Weighted Anderson clusters for the spin-1 Heisenberg bond-alternating chain with biquadratic exchange

Each cell n ∈ ℤ has spins aₙ and bₙ of length 1 (ħ = 1), and

H = Σₙ [−aₙ·bₙ + 0.5 [bₙ·aₙ₊₁ + (bₙ·aₙ₊₁)²] − (aₙ·bₙ)²].

Bound the ground-state energy per cell, e, by sharing each coupling among its copies in a finite cluster, equally and then optimally.

Gaps come from the printed, rounded bounds.

If the translates of K add up to H, then e is at least K's lowest level. All bounds are verified and rounded outwards. On the consecutive sites a₁, b₁, a₂, equal shares give

K = −a₁·b₁ + (1/2) [b₁·a₂ + (b₁·a₂)²] − (a₁·b₁)².

For total spin 2, with a₁ + b₁ of length 1 or 2, the matrix is [[3/4, √3/4], [√3/4, −7/4]]. The sectors of K begin at 0 for total spin 0 (1 multiplet), −(1 + √7)/2 ≈ −1.823 for 1 (3), −(1 + √7)/2 ≈ −1.823 for 2 (2) and −1 for 3 (1). So e ≥ −1.823.

On the consecutive sites a₁, b₁, a₂, b₂, a₃ (written a₁…a₃), equal shares give

K = −(1/2) [a₁·b₁ + a₂·b₂ + (a₁·b₁)² + (a₂·b₂)²] + (1/4) [b₁·a₂ + b₂·a₃ + (b₁·a₂)² + (b₂·a₃)²].

The lowest sectors of K begin at −1.702 for total spin 0 (6 multiplets), −1.808 for 1 (15), −1.787 for 2 (15) and −1.787 for 3 (10). So e ≥ −1.808.

The lowest multiplet has ⟨a₁·b₁⟩ = 0.485 and ⟨a₂·b₂⟩ = 0.444; ⟨b₁·a₂⟩ = −0.74 and ⟨b₂·a₃⟩ = −0.82; ⟨(a₁·b₁)²⟩ = 1.495 and ⟨(a₂·b₂)²⟩ = 1.481; ⟨(b₁·a₂)²⟩ = 1.085 and ⟨(b₂·a₃)²⟩ = 1.060. To first order, moving part of a positive coupling to a copy with a higher mean, or of a negative coupling to a copy with a lower mean, raises the level. Optimizing and rounding gives

K = −0.1 a₁·b₁ − 0.9 a₂·b₂ + 0.3 b₁·a₂ + 0.2 b₂·a₃ − 0.1 (a₁·b₁)² − 0.9 (a₂·b₂)² + 0.3 (b₁·a₂)² + 0.2 (b₂·a₃)².

The lowest sectors of K begin at −1.732 for total spin 0, −1.796 for 1, −1.792 for 2 and −1.792 for 3. So e ≥ −1.796.

Matrix-product states of bond dimension χ give e ≤ −1.660 (χ = 2), −1.740 (χ = 4) and −1.741 (χ = 8 to 48). For 9 of the 14 clusters tried, picked by their results, the table has the lower bound with equal shares, that level's total spin, and the bound with optimized shares. A gap is the distance to −1.741 as a fraction of that bound's depth below the infinite-temperature energy of −2/3.

cluster | spins | states | equal shares | total spin | gap | optimized | gap | time
a₁b₁a₂ | 3 | 27 | −1.823 | degenerate | 7.6% | −1.823 | 7.6% | 0.01 s
a₁…b₂ | 4 | 81 | −1.823 | degenerate | 7.6% | −1.823 | 7.6% | 0.01 s
a₁…a₃ | 5 | 243 | −1.808 | 1 | 6.2% | −1.796 | 5.1% | 0.04 s
b₁…a₄ | 6 | 729 | −1.793 | degenerate | 4.8% | −1.789 | 4.5% | 0.1 s
a₁…a₄ | 7 | 2187 | −1.795 | 1 | 5.0% | −1.781 | 3.7% | 0.2 s
b₁…b₄ | 7 | 2187 | −1.795 | 1 | 5.0% | −1.781 | 3.7% | 0.3 s
a₁…b₄ | 8 | 6561 | −1.781 | degenerate | 3.7% | −1.773 | 3.0% | 3 s
b₁…a₅ | 8 | 6561 | −1.785 | 1 | 4.1% | −1.776 | 3.3% | 1 s
a₁…a₅ | 9 | 19683 | −1.783 | degenerate | 3.9% | −1.768 | 2.5% | 2 s

So −1.768 ≤ e ≤ −1.741. The lower bound comes from the row a₁…a₅, whose shares are listed below. On b₁…b₄ optimizing gains 0.014. With the rest kept equal, reweighting aₙ·bₙ alone recovers 0.4% of the unrounded gain; bₙ·aₙ₊₁ alone, 22%; (aₙ·bₙ)² alone, under 0.1%; (bₙ·aₙ₊₁)² alone, 3% (separate gains need not add up).

On a₁…a₅, the rounded shares below, listed from left to right, prove e ≥ −1.768. At the optimum, some state of the lowest level gives all copies of a term one mean. The means are uncertified.

term | copies' means at equal shares (averaged over several lowest states) | new shares | common mean at the optimum | trial state
aₙ·bₙ | 0.47, 0.46, 0.45, 0.35 | −0.08, −0.31, −0.39, −0.22 | 0.456 | 0.277
bₙ·aₙ₊₁ | −0.74, −0.73, −0.75, −0.88 | 0.1, 0.19, 0.17, 0.04 | −0.739 | −0.804
(aₙ·bₙ)² | 1.51, 1.49, 1.47, 1.54 | −0.08, −0.31, −0.39, −0.22 | 1.485 | 1.610
(bₙ·aₙ₊₁)² | 1.09, 1.09, 1.08, 1.05 | 0.1, 0.19, 0.17, 0.04 | 1.087 | 1.093

Periodic rings have the uncertified energies per cell −1.7883 for 3 cells (below [−1.768, −1.741]), −1.7487 for 4 (inside) and −1.7518 for 5 (inside).

With coupling J on (bₙ·aₙ₊₁)², the cluster a₁…a₃ has these rounded best shares. The upper bounds use χ ≤ 16.

J | equal-share bound | shares of aₙ·bₙ | bₙ·aₙ₊₁ | (aₙ·bₙ)² | (bₙ·aₙ₊₁)² | e ≥ | e ≤
0.25 | −2.127 | −0.38, −0.62 | 0.3, 0.2 | −0.42, −0.58 | 0.16, 0.09 | −2.119 | −2.092
0.75 | −1.547 | −0.15, −0.85 | 0.25, 0.25 | −0.15, −0.85 | 0.4, 0.35 | −1.533 | −1.483
1 | −1.291 | −0.16, −0.84 | 0.28, 0.22 | −0.16, −0.84 | 0.54, 0.46 | −1.276 | −1.228
1.5 | −0.786 | −0.2, −0.8 | 0.3, 0.2 | −0.2, −0.8 | 0.8, 0.7 | −0.770 | −0.723